Quenched free energy of a disordered three-state Potts chain in fields

Each site of an infinite chain has one of three colours. A step adds a site, with weight u, v or w for its colour, times x if it repeats the last one. Steps are independently of type A with (u, v) = (1, 4) or B with (u, v) = (4, 1), equally likely, and x = 2 and w = 1 throughout. Bound γ = lim ⟨ln Z⟩/N = −βf per step.

Bounds are rounded outwards (lower ones down, upper ones up), as are the least and greatest ratios below. Gaps come from the printed numbers.

The state is the last colour. From the old state (row) to the new (column), the transfer matrices are A = [2 4 1; 1 8 1; 1 4 2] and B = [8 1 1; 4 2 1; 4 1 2].

By Jensen, averaging Z itself bounds γ from above: (1/2)A + (1/2)B = [10 5 2; 5 10 2; 5 5 4]/2 has the characteristic polynomial 4λ³ − 48λ² + 135λ − 100 and top eigenvalue (19 + √201)/4 ≈ 8.2944, so γ ≤ 2.1156. Multiplying each type's matrix by some c > 0 only adds ⟨ln c⟩ to γ, but can improve this annealed bound (Morita). Here that gains nothing. Such weights on runs of 2, 3 and 4 steps give 2.11110, 2.1109036 and 2.1108952. From below, ln Z is convex in the entries' logarithms, so each entry may be replaced by its geometric mean: [4 2 1; 2 4 1; 2 2 2] has eigenvalue 6.8284, and γ ≥ 1.9210.

End the product of matrices with the column e = (1, 1, 1), which doesn't change γ. A step M after the k steps W multiplies Z by a weighted mean of the ratios of WMe's components to We's, whatever came earlier. So the mean logarithms of the least and greatest ratio bound γ.
k = 0: Ae = (7, 10, 7): 7 to 10; Be = (10, 7, 7): 7 to 10. So ln 7 ≤ γ ≤ ln 10, or 1.945 ≤ γ ≤ 2.303.
k = 1: AAe = (61, 94, 61): 61/7 to 47/5; ABe = (55, 73, 52): 73/10 to 55/7; BAe = (73, 55, 52): 73/10 to 55/7; BBe = (94, 61, 61): 61/7 to 47/5. So (1/2) ln(61/7) + (1/2) ln(73/10) ≤ γ ≤ (1/2) ln(47/5) + (1/2) ln(55/7), or 2.076 ≤ γ ≤ 2.152.
k = 2: AAAe = (559, 874, 559): 559/61 to 437/47; AABe = (454, 691, 451): 691/94 to 454/61; ABAe = (418, 565, 397): 38/5 to 565/73; ABBe = (493, 643, 460): 643/73 to 493/55; BAAe = (643, 493, 460): 643/73 to 493/55; BABe = (565, 418, 397): 38/5 to 565/73; BBAe = (691, 454, 451): 691/94 to 454/61; BBBe = (874, 559, 559): 559/61 to 437/47. So 2.103 ≤ γ ≤ 2.120.
k = 3: AAAAe = (5173, 8110, 5173): 9.254 to 9.280; AAABe = (4123, 6433, 4120): 7.360 to 7.376; AABAe = (3493, 5335, 3472): 7.693 to 7.721; AABBe = (4018, 6097, 3985): 8.823 to 8.851; ABAAe = (3718, 5047, 3535): 169/19 to 8.933; ABABe = (3199, 4306, 3031): 7.621 to 7.654; ABBAe = (3649, 4774, 3409): 7.401 to 7.425; ABBBe = (4543, 5905, 4228): 9.183 to 9.216; BAAAe = (5905, 4543, 4228): 9.183 to 9.216; BAABe = (4774, 3649, 3409): 7.401 to 7.425; BABAe = (4306, 3199, 3031): 7.621 to 7.654; BABBe = (5047, 3718, 3535): 169/19 to 8.933; BBAAe = (6097, 4018, 3985): 8.823 to 8.851; BBABe = (5335, 3493, 3472): 7.693 to 7.721; BBBAe = (6433, 4123, 4120): 7.360 to 7.376; BBBBe = (8110, 5173, 5173): 9.254 to 9.280. The unrounded ratios give 2.1093 ≤ γ ≤ 2.1126.

Gaps are relative to the plain annealed bound's excess over the last row's midpoint, 0.0047.
k | sequences | γ ≥ | γ ≤ | gap | time
3 | 16 | 2.1093 | 2.1126 | 70% | <0.01 s
4 | 32 | 2.11055 | 2.11125 | 15% | <0.01 s
5 | 64 | 2.11082 | 2.11097 | 3.2% | <0.01 s
6 | 128 | 2.110879 | 2.110911 | 0.68% | <0.01 s
7 | 256 | 2.1108916 | 2.1108980 | 0.14% | <0.01 s
8 | 512 | 2.1108941 | 2.1108955 | 0.030% | <0.01 s
10 | 2,048 | 2.110894765 | 2.110894825 | 0.0013% | <0.01 s

The periodic chain AB = [36 11 8; 44 18 11; 32 11 9] grows at 2.0337 per step, below γ. Long pure stretches, with eigenvalues (11 + √57)/2 and (11 + √57)/2, give 2.2273, above γ.